A Landau-level droplet of nine spin-polarized fermions at L = 69 with Coulomb repulsion: bounds from smaller clusters

Nine spin-polarized fermions in the plane are restricted to one Landau level, with orbitals of angular momentum 0, 1, 2, … and total angular momentum L = 69, which leaves 4,904 states. A pair of relative angular momentum m (odd) has the energy V_m = (2m − 1)!!/(2m)!!, which is 1/r in the lowest level, scaled. Bound the least interaction energy E.

Bounds are rounded outwards (lower ones down, upper ones up), the certificate's constant down, and the first term of each S(x) up. Gaps come from the printed numbers.

The energy is Σ V_m n_m, where n_m ≥ 0 is the mean number of pairs with that m, so conditions on the n_m bound it from below. The m of the 36 pairs sum to 9/2 times the part of L that isn't in the centre of mass, so Σ m n_m ≤ 9·69/2 = 310.5, a mean m ≤ 69/8. The optimum, on the convex hull of V_m, is n₇ = 6.75 and n₉ = 29.25, with V₇ = 429/2048 and V₉ ≈ 0.1855, so E ≥ 6.75·(429/2048) + 29.25·0.1855 → 6.83.

The guiding-centre structure factor at wave number √x is a mean square. Averaged over directions, that says S(x) = 4.5 exp(x/2) + Σ n_m L_m(x) ≥ 0, with Laguerre's L_m. With the first term rounded up, that optimum has S(0.4) ≈ 5.5 + 6.75·(−0.458) + 29.25·(−0.492) ≈ −12.0. Imposing it at 19 points up to x = 5 gives 8.18, at n₃ ≈ 14.92, n₅ ≈ 2.62, n₉ ≈ 2.10, n₁₁ ≈ 9.63 and n₁₉ ≈ 6.73 (rounded afterwards). The rounded certificate is V_m ≥ 0.3611 − 0.01195 m + 0.1648 L_m(0.4) + 0.02205 L_m(1.2) + 0.002312 L_m(1.5) for m = 1, 3, …, 69, so E ≥ 36·0.3611 − 0.01195·310.5 − 0.1648·5.5 − 0.02205·8.2 − 0.002312·9.53 ≥ 8.17. The unrounded certificate, which isn't printed, proves the stronger 8.18.

Clusters give another bound. Let e_k(M) be the least energy of k particles with angular momentum M. Any k of the nine have the same energy per pair as the whole, and a mean internal M ≤ 69(k − 1)/8, so the lower convex hull of e_k over all M ≤ 69 bounds that energy. Only M near the mean are listed, but the hull also takes in the others, bounded by diagonalization or by the hull for k − 1.
k = 3, mean M ≤ 69/4: for M = 13 to 22, e₃ ≥ 0.6986, 0.6823, 0.6234, 0.6234, 0.6117, 0.5682, 0.5682, 0.5597, 0.5255, 0.5255. The hull rests on M = 15 and 18, so E ≥ (36/3)·[(1/4)·0.6234 + (3/4)·0.5682] ≥ 6.98.
k = 4, mean M ≤ 207/8: for M = 21 to 30, e₄ ≥ 1.4038, 1.3289, 1.3289, 1.305, 1.2838, 1.219, 1.219, 1.2018, 1.1857, 1.1322. The hull rests on M = 22 and 26, so E ≥ (36/6)·[(1/32)·1.3289 + (31/32)·1.219] ≥ 7.33.

From above, the best single configuration, in the orbitals 0, 5, 6, 7, 8, 9, 10, 11, 13, has n₁, n₃, …, n₁₅ ≈ 5.00, 5.98, 5.27, 3.59, 2.68, 2.83, 2.95, 2.80 and, from all its unrounded n_m, E ≤ 8.90. Diagonalization gives 3.36, 7.76, 5.18, 3.66, 3.32, 2.98, 2.47, 1.94 and E ≤ 8.60.
bound | largest matrix | E ≥ | gap/8.60 | time
pairs | 1 | 6.83 | 21% | –
pairs and S(x) | 1 | 8.18 | 4.9% | 80 ms
k = 3 | 40 | 6.98 | 19% | 20 ms
k = 4 | 297 | 7.33 | 15% | 0.1 s

For L = 66 to 71, the best of these methods, rerun at each L, put E in [8.34, 8.80], [8.28, 8.77], [8.23, 8.66], [8.18, 8.60], [8.12, 8.55], [8.07, 8.44].